Relaxation rate of the Fredrickson–Andersen chain with a softened constraint

In equilibrium the sites of an infinite chain independently hold 0 or 1, with probabilities 2/3 and 1/3. Site i is redrawn at rate 1 if at least one of the sets {i − 1} and {i + 1} holds only 1's, and at rate 1/10 otherwise. Bound the generator's gap Δ.

All bounds are rounded outwards (lower ones down, upper ones up). The percentage width comes from the printed bounds, as does the percentage after “at least”, which is rounded down.

Minus the generator is H = Σhᵢ, where hᵢ = g(1 − average over site i), and the rate g depends on the context, which is written with a dot for that site. Comparison with independent sites gives Δ ≥ 1/10.

On 2 free sites (in parentheses) between fixed ones, the nonzero blocks of H are
0(00,01,10,11)0: [[2,−1,−1,0], [−2,12,0,−10], [−2,0,12,−10], [0,−20,−20,40]]/30, characteristic polynomial x(5x − 2)(5x² − 9x + 1), eigenvalues 0, (9 − √61)/10, 2/5, (9 + √61)/10
0(00,01,10,11)1 (and 1 more with this spectrum): [[11,−10,−1,0], [−20,30,0,−10], [−2,0,12,−10], [0,−20,−20,40]]/30, characteristic polynomial x(x − 1)(10x² − 21x + 5), eigenvalues 0, (21 − √241)/20, 1, (21 + √241)/20
1(00,01,10,11)1: [[2,−1,−1,0], [−2,3,0,−1], [−2,0,3,−1], [0,−2,−2,4]]/3, eigenvalues 0, 1 (×2), 2

On 3 free sites, the slowest blocks of H are
0(000,001,010,011,100,101,110,111)0: [[3,−1,−1,0,−1,0,0,0], [−2,13,0,−10,0,−1,0,0], [−2,0,22,−10,0,0,−10,0], [0,−20,−20,50,0,0,0,−10], [−2,0,0,0,13,−1,−10,0], [0,−2,0,0,−2,14,0,−10], [0,0,−20,0,−20,0,50,−10], [0,0,0,−20,0,−20,−20,60]]/30, characteristic polynomial x(10x² − 21x + 5)(500x⁵ − 2700x⁴ + 4685x³ − 3116x² + 815x − 64), eigenvalues 0, 0.136, (21 − √241)/20, 0.388, 0.560, …
0(000,001,010,011,100,101,110,111)1 (and 1 more with this spectrum): [[12,−10,−1,0,−1,0,0,0], [−20,31,0,−10,0,−1,0,0], [−2,0,22,−10,0,0,−10,0], [0,−20,−20,50,0,0,0,−10], [−2,0,0,0,22,−10,−10,0], [0,−2,0,0,−20,32,0,−10], [0,0,−20,0,−20,0,50,−10], [0,0,0,−20,0,−20,−20,60]]/30, characteristic polynomial x(x − 1)(250x⁶ − 2075x⁵ + 6610x⁴ − 10143x³ + 7635x² − 2518x + 271), eigenvalues 0, 0.203, 0.476, 1, 1.27, …

A short certificate, checked exactly, is M = 0.5{h₁,h₂} + 0.5{h₂,h₃} + {h₁,h₃} + ΣᵢΣ_P aᵢ(P) g(P) Pᵢ ≥ 0, where h = Σg(P) P, with one projector P for each context:
context | g | a₁, a₂, a₃ | g − Σa
0·0 | 1/10 | 0.09, −0.23, 0.09 | 0.15
0·1 | 1 | 0.2, 0.55, 0.1 | 0.15
1·0 | 1 | 0.1, 0.55, 0.2 | 0.15
1·1 | 1 | 0.25, 0.32, 0.28 | 0.15
The anticommutators have total weight 1 at each distance up to 2, as in H², and farther terms commute and have products ≥ 0. So the translates of M add up to at most H² − 0.15H, and Δ ≥ 0.15.

Upper bounds. A test function Σₓe^(ikx)uₓ gives Δ ≤ f/S, its Dirichlet form over its variance, per site. Below, [w] is 1 where the string w occurs and 0 elsewhere. For u = [0000] at k = 0, f sums probability × rate × |change|² over one direction of each move that contributes: 000(1→0)000 64/2187 × 1/15 × 16; 000(1→0)001 32/2187 × 1/15 × 9; 000(1→0)01 16/729 × 1/15 × 4; 000(1→0)1 8/243 × 2/3 × 1; 100(1→0)000 32/2187 × 1/15 × 9; 100(1→0)001 16/2187 × 1/15 × 4; 100(1→0)01 8/729 × 1/15 × 1; 10(1→0)000 16/729 × 1/15 × 4; 10(1→0)001 8/729 × 1/15 × 1; 1(1→0)000 8/243 × 2/3 × 1. S is the Fourier sum of the covariances at all distances, and both come from unrounded values. The best few distinct bounds from each length of string, with k the best multiple of π/2 or π/3 for each u:
u | mean | covariance at distance 0, 1, … | k | S | f | Δ ≤
[0] | 2/3 | 2/9 | 0 | 2/9 | 2/15 | 3/5
[00] | 4/9 | 20/81, 8/81 | 0 | 4/9 | 56/405 | 14/45
[01] | 2/9 | 14/81, −4/81 | 0 | 2/27 | 14/405 | 7/15
[000] | 8/27 | 152/729, 80/729, 32/729 | 0 | 376/729 | 452/3645 | 113/470
[001] | 4/27 | 92/729, −16/729, −16/729 | π/3 | 92/729 | 284/3645 | 71/115
[0000] | 16/81 | 1040/6561, 608/6561, 320/6561, 128/6561 | 0 | 3152/6561 | 3536/32805 | 221/985
[00000] | 32/243 | 0.114, 0.0704, 0.0412, 0.0217, … | 0 | 0.398 | 0.0903 | 0.227
[000000] | 64/729 | 0.0801, 0.0508, 0.0313, 0.0183, … | 0 | 0.3079 | 0.07332 | 0.239
Optimizing u on 2, 3, 7, 9 sites (2, 4, 64, 256 parameters, 0.8 s) gives Δ ≤ 0.260, 0.209, 0.19230, 0.19221 at k = 0.

Lower bounds. Let εₘ be the least nonzero level of m consecutive terms with the worst fixed boundary. Terms more than 1 apart commute, so their products are ≥ 0, and ‖h‖ ≤ 1. Squaring the block and adding its translates, as Knabe did, then gives Δ ≥ (mεₘ − 1)/(m − 1). Gosset and Mozgunov's weights j(m + 1 − j) on the terms give (75/77)(ε₈ − 1/15) at m = 8. More flexibly, a semidefinite program makes Σᵢⱼhᵢhⱼ/(m − |i − j|) − γΣhᵢ/m + Y⊗1 − 1⊗Y ≥ 0 on the block, where Y acts on the excited states of m − 1 terms, within each class of strings that they connect. Over all translates Y cancels and only distant products are missing, so H² ≥ γH and Δ ≥ γ.
m | largest matrix | εₘ ≥ | that boundary | Knabe | Gosset–Mozgunov | unknowns in Y | γ | seconds
2 | 4 | 0.1189 | 0…0 | none | none | 4 | fails (≈ −0.067) | 0.01
3 | 8 | 0.1355 | 0…0 | none | none | 24 | 0.161 | 0.02
4 | 16 | 0.1479 | 0…0 | none | none | 112 | 0.182 | 0.04
5 | 32 | 0.1559 | 0…0 | none | 0.0142 | 480 | 0.1895 | 0.1
6 | 64 | 0.1608 | 0…0 | none | 0.0556 | 1984 | 0.19152 | 3
7 | 128 | 0.1636 | 0…0 | 0.0242 | 0.0802 | 8064 | 0.19203 | 94
8 | 256 | 0.1655 | 0…0 | 0.0462 | 0.0962 | – | not run | 0.2

What mattered at m = 6. Each version of that inequality is limited by a worst block state (uncertified), whose products at distance 0, 1, … add up to about the best γ, in units of its energy. With Y = 0 it has 26, 17, 7, 7, 17, 26% of its energy on successive terms, whereas Y forces equal shares.
version | % of its energy in the leading contexts | products by distance | γ
Y = 0 | 0·0: 62, 0·1: 18, 1·0: 18, 1·1: 2 | 0.446, −0.330, 0.023, 0.002, 0.0002, ≈0 | 0.141
no products beyond distance 1 | 0·0: 63, 0·1: 15, 1·0: 15, 1·1: 7 | 0.431, −0.331 | 0.100
full | 0·0: 73.2, 0·1: 11.4, 1·0: 11.4, 1·1: 4.0 | 0.341, −0.223, 0.057, 0.011, 0.004, 0.001 | 0.19152

So 0.19203 ≤ Δ ≤ 0.19221, a width of 0.094% of the upper bound. The level ε₈ ≤ 0.1656, with 17, 15, 10, 8, 8, 10, 15, 17% of its energy on successive terms, lies at least 13% below Δ: the ends put it inside the bulk gap.